Casimir inequalities for the spin-1 Heisenberg checkerboard ladder

Each cell n ∈ ℤ has spins aₙ, bₙ, cₙ and dₙ of length 1 (ħ = 1), and

H = Σₙ [2 (aₙ·cₙ + bₙ·dₙ + cₙ·aₙ₊₁ + dₙ·bₙ₊₁ + aₙ·bₙ + cₙ·dₙ) + aₙ·dₙ + bₙ·cₙ].

Bound the ground-state energy per cell, e, in exact rationals by adding angular momenta.

Bounds and percentage ranges are rounded outwards (lower ends down, upper ends up). The gap and percentages come from the printed bounds.

Averaged over n, let x = ⟨aₙ·cₙ + bₙ·dₙ⟩/2, y = ⟨cₙ·aₙ₊₁ + dₙ·bₙ₊₁⟩/2, z = ⟨aₙ·bₙ + cₙ·dₙ⟩/2 and u = ⟨aₙ·dₙ + bₙ·cₙ⟩/2, so that e = 4x + 4y + 4z + 2u. A block here is two groups of spins, with one coupling inside each and one between them. The pairs in a group of total length A add up to [A(A + 1) − Σs(s + 1)]/2, and groups of lengths A ≥ B have a scalar product in [−B(A + 1), AB]. A block's lowest level, averaged over its images under the lattice's symmetries, is a linear inequality on the means, and a linear program combines these.

Single bonds give x ≥ −2, y ≥ −2, z ≥ −2 and u ≥ −2, so e ≥ −8 − 8 − 8 − 4 = −28.

Blocks of three spins:
- With b₁ + c₁ of length 0, 1 or 2, 2 a₁·(b₁ + c₁) + b₁·c₁ is at least 0 − 2 = −2, −4 − 1 = −5 or −6 + 1 = −5, so 2x + 2z + u ≥ −5 (the last optimum had −10).
Then e = 2(2x + 2z + u) + 4y ≥ −10 − 8 = −18. An optimal point is x = −1, y = −2, z = −1, u = −1.

Blocks of up to four spins:
- c₁·(a₁ + a₂) ≥ −1×(2 + 1), so x + y ≥ −3.
- (a₁ + b₁ + c₁ + d₁)² ≥ 0 puts its six pairs' sum at or above (0 − 4×2)/2, so x + z + u ≥ −2 (was −3).
- c₁·(d₁ + a₂) ≥ −1×(2 + 1), so y + z ≥ −3.
Then e = 2(x + y) + 2(x + z + u) + 2(y + z) ≥ −6 − 4 − 6 = −16. An optimal point is x = −1, y = −2, z = −1, u = 0. Such blocks of five or six gain nothing in x, y, z and u alone.

Bring in the uncoupled p = ⟨cₙ·bₙ₊₁ + dₙ·aₙ₊₁⟩/2 and q = ⟨aₙ·aₙ₊₁ + bₙ·bₙ₊₁ + cₙ·cₙ₊₁ + dₙ·dₙ₊₁⟩/4, which must cancel in the end:
- With a₁ + d₁ + a₂ of length 0, 1, 2 or 3, 3 c₁·(a₁ + d₁ + a₂) + a₁·d₁ + a₁·a₂ + d₁·a₂ is at least 0 − 3 = −3, −6 − 2 = −8, −9 + 0 = −9 or −12 + 3 = −9, so 3x + 3y + 3z + u + p + q ≥ −9.
- With a₁ + d₁ of length 0, 1 or 2, −2 a₂·(a₁ + d₁) + a₁·d₁ is at least 0 − 2 = −2, −2 − 1 = −3 or −4 + 1 = −3, so u − 2p − 2q ≥ −3.
Then e = (4/3)(3x + 3y + 3z + u + p + q) + (2/3)(u − 2p − 2q) ≥ −12 − 2 = −14. An optimal point is x = −8/7, y = −13/7, z = −1/7, u = −5/7, p = 1/7, q = 1.

All two-group blocks of up to six among seven consecutive spins (ordered a₁, b₁, c₁, d₁, a₂, …), with 11 unknowns, stay at −14. The uncoupled p and q were picked with hindsight, by trying subsets of the means in this program's certificate.

From above, take products of blocks in which two groups at full length are coupled to their least total spin. The projection theorem gives the moments, and a bond between blocks has their product. Periods of 1 and 2 cells were searched.
- Single spins, repeated every cell: point a₁, d₁ up and b₁, c₁ down. Then x = −1, y = −1, z = −1 and u = 1, so e ≤ −10.
- Pairs: nothing lower was found.
- Up to four spins, repeated every cell: couple c₁ + b₂ (spin 2) with d₁ + a₂ (spin 2) to a singlet, so that, for example, ⟨c₁·d₁⟩ = −3/2. Then x = 0, y = −3/2, z = −3/2 and u = 0, so e ≤ −12.

Numerically, weighted clusters of 8 spins certify e ≥ −13.753 (0.2 s for the best cluster tried), and a matrix-product state of bond dimension 32 certifies e ≤ −13.280 (1 s). The gap between the rational bounds −14 and −12 is 2.00, about 15% of |e| ≈ 13.280. By the numerical bounds, the rational lower bound's own error is 12 to 36% of that gap.

The matrix-product state has x = −1.092, y = −1.326, z = −1.308, u = 0.812, p = 0.915 and q = 0.681 (uncertified). Its excess over −14, which includes its own error, is the sum of each inequality's slack times its multiplier:

inequality | slack | multiplier | product
3x + 3y + 3z + u + p + q ≥ −9 | 0.230 | 4/3 | 0.307
u − 2p − 2q ≥ −3 | 0.620 | 2/3 | 0.413

These products, from the rounded means, add up to 0.720.

With coupling J on the u bonds, e = 4x + 4y + 4z + 2Ju. Keep to coupled pairs. Other blocks then matter too:
- c₁·(a₁ + d₁ + a₂) ≥ −1×(3 + 1), so x + y + z ≥ −4.
- c₁·(b₁ + a₂) ≥ −1×(2 + 1), so y + u ≥ −3.

J | optimal x, y, z, u | e ≥
0 to 2 | −1, −2, −1, 0 | −16
2 to 4 | −1, −2, 0, −1 | −12 − 2J
4 to 8 | −1, −1, 1, −2 | −4 − 4J